Does a stack of four dielectric layers reflect at every angle up to 45°?

An infinite stack of period 1 has thicknesses d = 0.4, 0.3, 0.2 and 0.1 and permittivities ε = 4, 10, 2 and 20. Let ν be the period over the vacuum wavelength, and λ = (2πν)². Light that has angle θ in vacuum obeys −(p u′)′ = λ w u, with p = 1 and w = ε − sin²θ for TE waves, or p = 1/ε and w = 1 − sin²θ/ε for TM waves. The first gap runs from ν₁ to ν₂. Is any frequency in it for both polarizations and all θ ≤ 45°?

Bounds are rounded outwards (lower ones down, upper ones up). Percentages come from the printed numbers.

As θ grows w falls, so by min–max every edge rises, and only ν₂ at 0° and ν₁ at 45° matter. At 0° the two polarizations have the same bands, so start there with TE. The edges are the two lowest antiperiodic eigenvalues λⱼ = 1/xⱼ, and by Hadamard's theorem the period's transfer matrix has (2 + tr T)/4 = Π(1 − λxⱼ). A layer with r = d/p, m = wd and φ² = λrm multiplies (u, pu′) by [[cos φ, r sin φ/φ], [−λm sin φ/φ, cos φ]]. The running product T is a power series with exact rational coefficients, shown here cut short and rounded:

through layer | r | m | T₁₁ | T₁₂ | T₂₁ | T₂₂
1 | 0.4 | 1.6 | 1 − 0.32λ + 0.017067λ² | 0.4 − 0.042667λ | −1.6λ + 0.17067λ² | 1 − 0.32λ + 0.017067λ²
2 | 0.3 | 3 | 1 − 1.25λ + 0.31802λ² | 0.7 − 0.36367λ | −4.6λ + 2.3007λ² | 1 − 1.97λ + 0.50282λ²
3 | 0.2 | 0.4 | 1 − 2.21λ + 0.84068λ² | 0.9 − 0.78833λ | −5λ + 2.99λ² | 1 − 2.29λ + 0.73108λ²
4 | 0.1 | 2 | 1 − 2.81λ + 1.3790λ² | 1 − 1.1107λ | −7λ + 7.9767λ² | 1 − 4.19λ + 2.5984λ²

The full, unrounded product has
(2 + tr T)/4 ≈ 1 − 1.75 λ + 0.99435833 λ² − 0.21407544 λ³ + 0.024097542 λ⁴ − 0.0016676484 λ⁵ + …

The xⱼ are the Green's operator's eigenvalues, all positive, and Newton's identities give its traces sₙ = Σ xⱼⁿ:
s₁ = Σr Σm/4 = 1×7/4 = 1.75
s₂ ≈ 1.75 s₁ − 0.99435833 × 2 ≈ 1.0737833
s₃ ≈ 1.75 s₂ − 0.99435833 s₁ + 0.21407544 × 3 ≈ 0.78122002
s₄ ≈ 1.75 s₃ − 0.99435833 s₂ + 0.21407544 s₁ − 0.024097542 × 4 ≈ 0.57765152
s₅ ≈ 1.75 s₄ − 0.99435833 s₃ + 0.21407544 s₂ − 0.024097542 s₁ + 0.0016676484 × 5 ≈ 0.43011570

Since x₁ ≤ s₁, ν₁ ≥ 0.120 (Lyapunov, Krein). The ratio sₙ/sₙ₋₁ bounds x₁ from below, being a weighted mean of the xⱼ. Likewise the roots of (s₃ − xs₂)(s₅ − xs₄) = (s₄ − xs₃)² are Ritz values, and bound x₁ and x₂ from below. From these s₂ to s₅, x² − 1.061226x + 0.2341248 ≈ 0, so x₁ ≥ 0.74838 and x₂ ≥ 0.312. Each leaves less of s₅ for the other: x₁⁵ + x₂⁵ ≤ s₅, with x₂ ≤ x₁, gives x₁ ≤ 0.84357 and x₂ ≤ 0.722. The exact traces confirm all four. Without rounding, in terms of ν = 1/(2π√x), and ending at other traces, against a true gap of about 0.015337 (uncertified, from the roots of 2 + tr T):

last trace | ν₁ | ν₂ | share of the gap proved
1 | ≥ 0.120 | ≥ 0.170 | none
2 | [0.156, 0.204] | ≥ 0.185 | none
3 | [0.165, 0.187] | ≥ 0.186 | none
4 | [0.170, 0.185] | [0.186, 0.635] | 6.52%
5 | [0.173, 0.184] | [0.187, 0.285] | 19.6%
6 | [0.1772, 0.1818] | [0.190, 0.206] | 53.5%
7 | [0.17929, 0.17995] | [0.1938, 0.1961] | 90.3%
8 | [0.179572, 0.179643] | [0.19479, 0.19508] | 98.8%
9 | [0.1796016, 0.1796093] | [0.194923, 0.194960] | 99.8%

For TM at 45°:

through layer | r | m | T₁₁ | T₁₂ | T₂₁ | T₂₂
1 | 1.6 | 0.35 | 1 − 0.28λ + 0.013067λ² | 1.6 − 0.14933λ | −0.35λ + 0.032667λ² | 1 − 0.28λ + 0.013067λ²
2 | 3 | 0.285 | 1 − 1.7575λ + 0.41085λ² | 4.6 − 2.1008λ | −0.635λ + 0.30270λ² | 1 − 1.1635λ + 0.27077λ²
3 | 0.4 | 0.15 | 1 − 2.0415λ + 0.58735λ² | 5 − 2.7082λ | −0.785λ + 0.58688λ² | 1 − 1.8835λ + 0.62785λ²
4 | 2 | 0.0975 | 1 − 3.709λ + 2.0128λ² | 7 − 7.0277λ | −0.8825λ + 0.86563λ² | 1 − 2.4685λ + 1.0930λ²

The full, unrounded product has
(2 + tr T)/4 ≈ 1 − 1.544375 λ + 0.7764325 λ² − 0.1498825 λ³ + 0.01521550 λ⁴ − 0.0009521885 λ⁵ + …

s₁ = Σr Σm/4 = 7×0.8825/4 = 1.544375
s₂ ≈ 1.544375 s₁ − 0.7764325 × 2 ≈ 0.8322291
s₃ ≈ 1.544375 s₂ − 0.7764325 s₁ + 0.1498825 × 3 ≈ 0.5358184
s₄ ≈ 1.544375 s₃ − 0.7764325 s₂ + 0.1498825 s₁ − 0.01521550 × 4 ≈ 0.3519476
s₅ ≈ 1.544375 s₄ − 0.7764325 s₃ + 0.1498825 s₂ − 0.01521550 s₁ + 0.0009521885 × 5 ≈ 0.2335113

From these s₂ to s₅, x² − 0.992279x + 0.215967 ≈ 0, so x₁ ≥ 0.66988 and x₂ ≥ 0.322. Then x₁ ≤ 0.74536 and x₂ ≤ 0.630. The exact traces confirm all four. Without rounding, in terms of ν = 1/(2π√x), and ending at other traces, against a true gap of about 0.02075:

last trace | ν₁ | ν₂ | share of the gap proved
1 | ≥ 0.128 | ≥ 0.181 | none
2 | [0.166, 0.217] | ≥ 0.198 | none
3 | [0.176, 0.199] | ≥ 0.198 | none
4 | [0.181, 0.197] | [0.199, 0.623] | 9.64%
5 | [0.184, 0.195] | [0.200, 0.281] | 24.1%
6 | [0.1882, 0.1914] | [0.205, 0.219] | 65.5%
7 | [0.18956, 0.18996] | [0.2095, 0.2114] | 94.2%
8 | [0.189721, 0.189762] | [0.21036, 0.21061] | 99.3%
9 | [0.1897376, 0.1897420] | [0.210474, 0.210505] | 99.9%

So ν₁ at 45° lies in [0.1897376, 0.1897420] for TM, and nine traces likewise put it in [0.18557, 0.18558] for TE, against [0.194923, 0.194960] for ν₂ at 0°. Hence 0.1897420 < ν < 0.194923 is in the gap throughout, which is 34% of the gap proved at 0°.